A two-dimensional exciton moving across a magnetic field

An electron and a hole with mass ratio m_h/m_e = 3 have pseudomomentum K = 5 across a field B = 10, which puts their guiding centres K/B = 0.5 apart. In units with reduced mass and Coulomb coupling 1, their relative motion has H = ½(p + A)² + 9.375(x − 0.5)² + 9.375y² − 1/r, with A = (−2.5y, 2.5x). Enclose E, the lowest level, in the 2D continuum.

Bounds, including intermediate ones, are rounded outwards (lower ones down, upper ones up). Gaps and percentages come from the printed numbers.

Expanded, H = H₀ − 1/r with H₀ = ½p² + 12.5r² − 9.375x + 2.5L_z + 75/32. Its normal modes have Ω⁴ − 62.5Ω² + 351.5625 = 0, or Ω = 2.5 and 7.5. So its spectrum starts at E₀ = 5.

By the diamagnetic inequality, 0.335(p + A)² − 1/r ≥ −2/0.67. The rest of H is at least 2.620, so E ≥ −0.366. Giving 0.235p² to the attraction puts its level n = 1/2 at −2/0.47. Then H₀ − 0.235p² has Ω⁴ − 39Ω² + 49 = 0, or Ω = 1.140 and 6.140; and a classical minimum of −0.9835, so it's at least 2.656. Together, E ≥ −1.600. From above, the trial function e^(−λr) with n, m = 1/2, 0 has ⟨H⟩ = 0.5λ² − 2λ + 75/32 + 18.75/λ², and λ = 3.2 gives E ≤ 2.895.

To prove E ≥ ε, show that H − ε has no negative eigenvalue. For a share t of the kinetic energy, write H − ε = [t(p² + λ²)/2 − 1/r] + W. The bracket is diagonal in the Sturmians, which are Coulomb functions with the common exponent λ and ⟨1/r⟩ = 1. Its entries are tλn − 1, with n = radial nodes + |m| + ½, so only the first few are negative. If W ≥ 0, then W ≥ WP(PWP)⁻¹PW for any projector P (Aronszajn), and with P on a few Sturmians that leaves a finite matrix. For one function φ, with w = ⟨s, Wφ⟩ on each Sturmian s, the determinant changes sign, so that one negative eigenvalue is lifted, if ⟨φ, Wφ⟩ + Σw²/(tλn − 1) < 0. Sturmians left out of a table have w = 0.

Take t = 0.32, λ = 4 and ε = 1.12. Then H₀ − 0.16p² has Ω⁴ − 46.5Ω² + 115.5625 = 0, or Ω = 1.6231 and 6.6231; and a classical minimum of −75/172, so it's at least 3.6870. That is at least ε + tλ²/2 = 3.68, so W ≥ 0. For the single Sturmian φ with n, m = 1/2, 0, which L_z annihilates,
  Wφ = [1.36/r − 6.77625 + 12.5r² − 9.375x]φ.
The table has each operator's element between s and φ at λ = 1. By scaling, w is their sum with the weights −6.77625/4 ≈ −1.6941, 12.5/4³ ≈ 0.19531 and −9.375/4² ≈ −0.58594, plus 1.36 for s = φ.
s (n, m) | overlap | r² | x | w | tλn − 1 | w²/(tλn − 1)
1/2, 0 | 1/2 | 3/4 | 0 | 0.6594 | −0.36 | −1.208
3/2, 0 | −1/2 | −9/4 | 0 | 0.4076 | 0.92 | 0.1806
3/2, 1 | 0 | 0 | 3√2/8 | −0.3107 | 0.92 | 0.1049
3/2, −1 | 0 | 0 | 3√2/8 | −0.3107 | 0.92 | 0.1049
5/2, 0 | 0 | 9/4 | 0 | 0.4394 | 2.2 | 0.08776
5/2, 1 | 0 | 0 | −√6/8 | 0.1794 | 2.2 | 0.01463
5/2, −1 | 0 | 0 | −√6/8 | 0.1794 | 2.2 | 0.01463
7/2, 0 | 0 | −3/4 | 0 | −0.1465 | 3.48 | 0.0062
The last column and ⟨φ, Wφ⟩ = 0.6594 add up to −0.035 < 0. That lifts the bracket's only negative entry, so E ≥ 1.12.

A mixture φ = Σ c·s does better, at t = 0.21, λ = 5 and ε = 1.35. Then H₀ − 0.105p² has Ω⁴ − 52Ω² + 182.25 = 0, or Ω = 1.9441 and 6.9441; and a classical minimum of −175/768, so it's at least 4.2162. That covers ε + tλ²/2 = 3.975. With ⟨X⟩ for ⟨s, Xφ⟩ at λ = 5,
  w = ⟨s, Wφ⟩ = 3.95·n·c − 11.50625⟨1⟩ + 12.5⟨r²⟩ − 9.375⟨x⟩ + 2.5⟨L_z⟩.
s (n, m) | c | ⟨1⟩ | ⟨r²⟩ | ⟨x⟩ | ⟨L_z⟩ | w | tλn − 1 | w²/(tλn − 1)
1/2, 0 | 15 | 1.8000 | 0.14400 | 0.042426 | 0 | 10.316 | −0.475 | −224.04
3/2, 0 | −3 | −2.4000 | −0.50400 | −0.12728 | 0 | 4.7333 | 0.575 | 38.964
3/2, 1 | 1 | 0.300000 | 0.0600000 | 0.509117 | 0.300000 | −0.79985 | 0.575 | 1.11
3/2, −1 | 1 | 0.30000 | 0.060000 | 0.50912 | −0.30000 | −2.2999 | 0.575 | 9.1992
5/2, 0 | 0 | 0.60000000 | 0.64800000 | 0.12727922 | 0 | 0.0030073 | 1.625 | 5.57e-6
5/2, 1 | 0 | −0.17321 | −0.10392 | −0.44091 | −0.17321 | 4.3945 | 1.625 | 11.884
5/2, −1 | 0 | −0.173205 | −0.103923 | −0.440908 | 0.173205 | 5.2604 | 1.625 | 17.029
5/2, 2 | 0 | 0 | 0 | 0.086603 | 0 | −0.81190 | 1.625 | 0.406
5/2, −2 | 0 | 0 | 0 | 0.086603 | 0 | −0.81190 | 1.625 | 0.406
7/2, 0 | 0 | 0 | −0.36000 | −0.042426 | 0 | −4.1023 | 2.675 | 6.2912
7/2, 1 | 0 | 0 | 0.0734847 | 0.103923 | 0 | −0.055719 | 2.675 | 0.00116
7/2, −1 | 0 | 0 | 0.0734847 | 0.103923 | 0 | −0.055719 | 2.675 | 0.00116
7/2, 2 | 0 | 0 | 0 | −0.038730 | 0 | 0.36309 | 2.675 | 0.0493
7/2, −2 | 0 | 0 | 0 | −0.038730 | 0 | 0.36309 | 2.675 | 0.0493
9/2, 0 | 0 | 0 | 0.072000 | 0 | 0 | 0.90000 | 3.725 | 0.217
9/2, 1 | 0 | 0 | −0.018974 | 0 | 0 | −0.23718 | 3.725 | 0.0151
9/2, −1 | 0 | 0 | −0.018974 | 0 | 0 | −0.23718 | 3.725 | 0.0151
Here Σ cw = 137.4 and the last column sums to −138.4. Their total is negative, so E ≥ 1.35.

Now P takes all Sturmians with n ≤ N. The upper bound is Rayleigh–Ritz's in the same shells, with its own λ, and both are checked in interval arithmetic.
N | functions | λ | t | lower | upper | gap/binding | seconds, given λ
1/2 | 1 | 4 | 0.32 | 1.12 | 3.0 | 0.56 | 0.01
3/2 | 4 | 5.5 | 0.188 | 1.44 | 1.99 | 0.16 | 0.02
5/2 | 9 | 5.5 | 0.18 | 1.563 | 1.75 | 0.056 | 0.01
9/2 | 25 | 5.5 | 0.1789 | 1.6402 | 1.6547 | 0.0043 | 0.03
13/2 | 49 | 8 | 0.09459 | 1.64614 | 1.64737 | 3.7e-4 | 0.06
19/2 | 100 | 8 | 0.09457 | 1.646744 | 1.6467639 | 5.9e-6 | 0.08
27/2 | 196 | 12 | 0.04449 | 1.64675694 | 1.64675785 | 2.7e-7 | 0.3
The binding energy obeys 3.35324215 ≤ E₀ − E ≤ 3.35324306, and relative gaps use its lower end. The earlier lower bounds fall short of the best upper one by 60% (diamagnetic inequality), 96.8% (shared kinetic energy), 16% (one-function projection) and 8.8% (mixture).

Perturbation theory from −2 adds 7.03125 at first order, and −24.26 (|m| = 0) and −7.210 (|m| = 1) at second order. Its total, −26.4, is below the best lower bound by 836% of the binding energy.

Keeping only the lowest angular momenta, at N = 13/2 and the same λ, with t searched afresh:
max abs(m) | its weight in ψ at N = 27/2 (uncertified) | lower | upper
0 | 0.8427 | 1.21 | 2.53
1 | 0.1389 | 1.615 | 1.77
2 | 0.0163 | 1.6443 | 1.664
3 | 0.0019 | 1.64578 | 1.6496
4 | 2.0e-4 | 1.64585 | 1.64759

The best Ritz function's moments (uncertified), with the first trial's in brackets, are ⟨1/r⟩ ≈ 4.76 (6.40), ⟨x²⟩ ≈ 0.133 (0.0732), ⟨y²⟩ ≈ 0.0685 (0.0732), ⟨x⟩ ≈ 0.216 (0) and ⟨L_z⟩ ≈ −0.124 (0).

Varying K/B, which leaves E₀ the same:
K/B | binding at least | at most
0.05 | 4.7994 | 4.7995
0.3 | 4.2623 | 4.2624
0.5 | 3.3532 | 3.3533
0.65 | 2.5180 | 2.5183

The lowest level of H + gx is concave in g, and its slope is the mean ⟨x⟩. So the chords between lower bounds at ±g and E ≤ 1.64675785 enclose that mean.
g | lower at g | lower at −g | mean ≥ | ≤
3 | 2.15001340 | 0.79755740 | 0.16 | 0.29
0.3 | 1.70987424 | 1.58029181 | 0.210 | 0.222
0.03 | 1.65321660 | 1.64026381 | 0.2152 | 0.2165
The exciton's velocity is dE/dK = 1.875·(0.5 − ⟨x⟩), so 0.5315 ≤ dE/dK ≤ 0.5340, against 0.9375 without the field.